Barta and Temple with polynomials for a Coulomb-plus-quadratic potential in a ball

(a) A particle in the unit ball, with ψ = 0 on the boundary, has H = −∇² + V with V = −1/r − 2r² (ħ²/2m = 1). E₀ is its lowest energy with angular momentum ℓ = 2. Enclose E₀.
(b) As in (a), with V = −6/r − 2r².

Bounds are rounded outwards (lower ones down, upper ones up), the second level without V is rounded down, and energy variances are rounded up. Gaps and percentages come from the rounded numbers as printed.

(a) Writing ψ = r²Yf(r), with Y a spherical harmonic, makes f a radial function in 7 dimensions, with ∇²f = f″ + 6f′/r and weight r⁶.

If f > 0 inside, Barta's inequality gives E₀ ≥ inf U, where U = Hf/f.

For f = (1 − r)(1 − 3r/4) = 1 − 7r/4 + 3r²/4, Hf = 19/(2r) − 35/4 − 3r/4 − 2r² + 7r³/2 − 3r⁴/2, and
  r(4 − 3r)(U − 349/12) = 38 − 340r/3 + 349r²/4 − 8r³ + 6r⁴ = (r − 2/3)²(165/2 + 6r²) + (25/12)(r − 4/5)² ≥ 0
so E₀ ≥ 349/12 > 29.083.

Without V the second level of this sector is j² > 82, with j the second zero of the Bessel function of order 5/2. As for hydrogen, −(1/50)∇² − 1/r ≥ −(1/6)²/(1/50) = −25/18, which leaves 49/50 of the kinetic energy. As
  V + 1/r + 2 = 2 − 2r² = 2(1 − r²) ≥ 0
H's second level is E₁ ≥ 2009/25 − 25/18 − 2 > 76 = ρ. If E₁ ≥ ρ, then (H − E₀)(H − ρ) ≥ 0, so a state of mean energy η < ρ and variance σ² gives Temple's bounds η − σ²/(ρ − η) ≤ E₀ ≤ η.

For f = 1 − r − 2r²/3 + 2r³/3, (H − 31)f = 5/r − 62/3 + 47r/3 + 18r² − 56r³/3 + 4r⁴/3 − 4r⁵/3. Averaging over the normalized measure, ⟨rⁿ⟩ = 7/(n + 7). Then
  ‖f‖² = ⟨1 − 2r − r²/3 + 8r³/3 − 8r⁴/9 − 8r⁵/9 + 4r⁶/9⟩ = 1 − 7/4 − 7/27 + 28/15 − 56/99 − 14/27 + 28/117 = 323/25740
  (f, (H − 31)f) = ⟨5/r − 77/3 + 33r + 175r²/9 − 548r³/9 + 166r⁴/9 + 196r⁵/9 − 12r⁶ + 16r⁷/9 − 8r⁸/9⟩ = 35/6 − 77/3 + 231/8 + 1225/81 − 1918/45 + 1162/99 + 343/27 − 84/13 + 8/9 − 56/135 = −323/92664
  ‖(H − 31)f‖² = ⟨25/r² − 620/(3r) + 5254/9 − 4208r/9 − 6167r²/9 + 12140r³/9 − 988r⁴/3 − 5176r⁵/9 + 1064r⁶/3 − 880r⁷/9 + 464r⁸/9 − 32r⁹/9 + 16r¹⁰/9⟩ = 35 − 2170/9 + 5254/9 − 3682/9 − 43169/81 + 8498/9 − 6916/33 − 9058/27 + 7448/39 − 440/9 + 3248/135 − 14/9 + 112/153 = 89714/984555
so η = 31 + (−323/92664)/(323/25740) = 553/18 and σ² = (89714/984555)/(323/25740) − (5/18)² < 7.19. Thus E₀ ≥ 553/18 − 7.19/(76 − 553/18) > 30.563.

So 30.563 ≤ E₀ ≤ 30.723, a gap of 0.48% of the kinetic energy (33.2). Numerically (uncertified) E₀ ≈ 30.7060. On the same scale the lower bounds 29.083 and 30.563 miss it by 4.9% and 0.43%, and the upper by 0.051%.

(b) For f = (1 − r)(1 − 3r/4) = 1 − 7r/4 + 3r²/4, Hf = 9/(2r) − 9r/2 − 2r² + 7r³/2 − 3r⁴/2, and
  r(4 − 3r)(U − 251/12) = 18 − 197r/3 + 251r²/4 − 8r³ + 6r⁴ = (r − 2/3)²(15/4 + 6r²) + (169/3)(r − 7/13)² ≥ 0
so E₀ ≥ 251/12 > 20.916.

For f = (1 − r)(1 − r + r²/5) = 1 − 2r + 6r²/5 − r³/5, Hf = 6/r − 24/5 − 12r/5 − 4r²/5 + 4r³ − 12r⁴/5 + 2r⁵/5, and
  r(5 − 5r + r²)(U − 64/3) = 30 − 302r/3 + 302r²/3 − 94r³/3 + 10r⁴ − 2r⁵ = (r − 2/3)²[(1 − r)[2(r − 4/3)² + 106/9] + 597/14] + (4489/378)(r − 40/67)² ≥ 0
so E₀ ≥ 64/3 > 21.333.

As for hydrogen, −(1/8)∇² − 6/r ≥ −1²/(1/8) = −8, which leaves 7/8 of the kinetic energy. As
  V + 6/r + 2 = 2 − 2r² = 2(1 − r²) ≥ 0
H's second level is E₁ ≥ 287/4 − 8 − 2 > 61 = ρ.

For f = 1 − 7r/4 + 3r²/4, (H − 22)f = 9/(2r) − 22 + 34r − 37r²/2 + 7r³/2 − 3r⁴/2. Averaging over the normalized measure, ⟨rⁿ⟩ = 7/(n + 7). Then
  ‖f‖² = ⟨1 − 7r/2 + 73r²/16 − 21r³/8 + 9r⁴/16⟩ = 1 − 49/16 + 511/144 − 147/80 + 63/176 = 13/1980
  (f, (H − 22)f) = ⟨9/(2r) − 239/8 + 607r/8 − 189r²/2 + 491r³/8 − 43r⁴/2 + 21r⁵/4 − 9r⁶/8⟩ = 21/4 − 239/8 + 4249/64 − 147/2 + 3437/80 − 301/22 + 49/16 − 63/104 = 139/45760
  ‖(H − 22)f‖² = ⟨81/(4r²) − 198/r + 790 − 3325r/2 + 4003r²/2 − 2851r³/2 + 2585r⁴/4 − 463r⁵/2 + 271r⁶/4 − 21r⁷/2 + 9r⁸/4⟩ = 567/20 − 231 + 790 − 23275/16 + 28021/18 − 19957/20 + 1645/4 − 3241/24 + 1897/52 − 21/4 + 21/20 = 223/9360
so η = 22 + (139/45760)/(13/1980) = 60739/2704 and σ² = (223/9360)/(13/1980) − (1251/2704)² < 3.42. Thus E₀ ≥ 60739/2704 − 3.42/(61 − 60739/2704) > 22.373.

So 22.373 ≤ E₀ ≤ 22.463, a gap of 0.27% of the kinetic energy (33.3). Numerically (uncertified) E₀ ≈ 22.4274. On the same scale the lower bounds 20.916, 21.333 and 22.373 miss it by 4.5%, 3.3% and 0.16%, and the upper by 0.11%.